Five protons in the 0h11/2 shell with a 1/r repulsion: bounds on the lowest I = 19/2 level

Five protons occupy one j = 11/2 orbit, a finite basis of 12 states. In MeV,
H = 2 n₀ + 1.75 n₂ + 1.58 n₄ + 1.48 n₆ + 1.44 n₈ + 1.48 n₁₀,
where n_J counts the pairs of angular momentum J = 0, 2, …, 10. The pair energies are the matrix elements of 1/r between oscillator orbitals, scaled and rounded. Bound E, the lowest of the four levels with total spin I = 19/2.

Bounds are rounded outwards (lower ones down, upper ones up), and the certificate's collected terms down. Gaps and percentages come from the printed numbers.

⟨H⟩ depends only on the mean n_J ≥ 0, so minimizing it under any conditions that every state obeys bounds E from below. There are 5·4/2 = 10 pairs, so E ≥ 10·1.44 = 14.4. Written as a sum over pairs, I² fixes X = 6 n₂ + 20 n₄ + 42 n₆ + 72 n₈ + 110 n₁₀ at I(I + 1) + 5·3·j(j + 1) = 399/4 + 2145/4 = 636. These sum rules give 14.512, at n₆ = 14/5 and n₈ = 36/5.

The square of the rank-k multipole operator (k = 2, …, 11) can't be negative. Recoupled into pairs, it is G_k = 5 + 2 Σ R_k(J) n_J ≥ 0, with R_k(J) = −12{11/2 11/2 J; 11/2 11/2 k} (a 6j symbol). With v particles unpaired (the seniority), the quasi-spin Casimir gives n₀ = (5 − v)(9 − v)/24. The levels divide into 1 with v = 3 and 3 with v = 5, so n₀ ≤ 1/2.

Of these 11 inequalities the minimum violates two. Each step imposes the violated one that raises the bound most. Bounds come from the unrounded minima.
1. G₂ = 5 + (10010 n₀ + 7562 n₂ + 2690 n₄ − 2590 n₆ − 5110 n₈ − 550 n₁₀)/5005 is −3.8 there. Imposing G₂ ≥ 0 gives E ≥ 14.734, at n₆ ≈ 5.908, n₈ = 59/36 and n₁₀ ≈ 2.453. In its place, G₈ (which was −0.012) would give 14.512.
2. G₅ = 5 − (14586 n₀ − 102 n₂ − 5695 n₄ + 4953 n₆ − 2445 n₈ + 4851 n₁₀)/7293 is −0.0946 there. Imposing G₅ ≥ 0 gives E ≥ 14.735, at n₄ ≈ 0.0294, n₆ ≈ 5.84, n₈ ≈ 1.69 and n₁₀ ≈ 2.44.
Now all 11 hold. For a certificate, subtract the conditions with rounded multipliers, collect terms, and give all 10 pairs the lowest coefficient:
H ≥ H − 0.0725 G₂ − 0.00949 G₅ + 0.000437 (X − 636)
≥ −0.68789 + 1.87398 n₀ + 1.64294 n₂ + 1.54236 n₄ + 1.54231 n₆ + 1.54230 n₈ + 1.54234 n₁₀
≥ −0.68789 + 10·1.54230 ≥ 14.735.
Leaving out one group at a time, the linear program falls to 14.512 without the even-rank G_k and to 14.734 without the odd-rank G_k, and can spare seniority.

Trial states in this sector bound E from above. The one of seniority 3, with n_J ≈ 0.50, 0.70, 1.15, 1.56, 3.34, 2.75, gives E ≤ 15.231. One of greatest G₂, with n_J ≈ 0.03, 1.64, 1.37, 1.53, 1.64, 3.78, gives E ≤ 15.331. The best I = 19/2 vector in 17 determinants (20 ms), with n_J ≈ 0.01, 0.37, 1.57, 2.13, 3.64, 2.28, gives E ≤ 14.918. The best vector's excess of 0.183 MeV over 14.735 comes from the certificate's terms (multiplier times value in the unrounded state), led by 0.0725·1.35 for G₂ (53%), 0.00949·4.46 for G₅ (23%), 0.10064·0.366 for n₂ (20%) and 0.33168·0.0148 for n₀ (3%). The other 1% is rounding and smaller terms.

For O of the form a†a†a† (T1) or a†a†a (T2), the three-body terms of O†O + OO† ≥ 0 cancel, which leaves 28 matrix conditions on the n_J, of size ≤ 6. Step 2 violates 13, above all T2 at rank 7/2. That one implies −123 n₀ + 194 n₂ + 133 n₄ − 59 n₆ + 54 n₈ − 20 n₁₀ ≥ 0, where step 2 has −298, and this cut alone gives 14.759. With all 28, a minimum (uncertified) has n_J ≈ 0.00, 0.15, 1.33, 3.17, 2.99, 2.36.
conditions | E ≥ | gap | time
sum rules | 14.512 | 73% | <1 ms
linear program | 14.735 | 33% | 1 ms
+ T1 | 14.813 | 19% | 20 ms
+ T2 | 14.853 | 12% | 50 ms
Gaps to the upper bound are shares of the 0.56 MeV spread of the pair energies. So 14.853 ≤ E ≤ 14.918 MeV, with the lower bound from the T2 row, whose own certificate isn't printed.

Nearby spins have these numbers of levels, two lower bounds and upper bound.
I | levels | linear program | + T1, T2 | E ≤
11/2 | 5 | 14.773 | 14.899 | 14.932
13/2 | 4 | 14.764 | 14.890 | 14.950
15/2 | 5 | 14.755 | 14.879 | 14.943
17/2 | 4 | 14.743 | 14.867 | 14.915
19/2 | 4 | 14.735 | 14.853 | 14.918
21/2 | 3 | 14.727 | 14.838 | 15.041
23/2 | 3 | 14.719 | 14.821 | 14.866
25/2 | 2 | 14.710 | 14.803 | 14.886
A further trial vector, of unrestricted spin, puts the ground state at or below 14.728. Run on all 17 possible spins, listed or not, the linear program leaves 21/2 ≤ I ≤ 35/2 for it, the least bound among the rest being 14.735 at I = 19/2. Adding T1 and T2 proves that I = 35/2, the least bound among the rest being 14.742 at I = 31/2.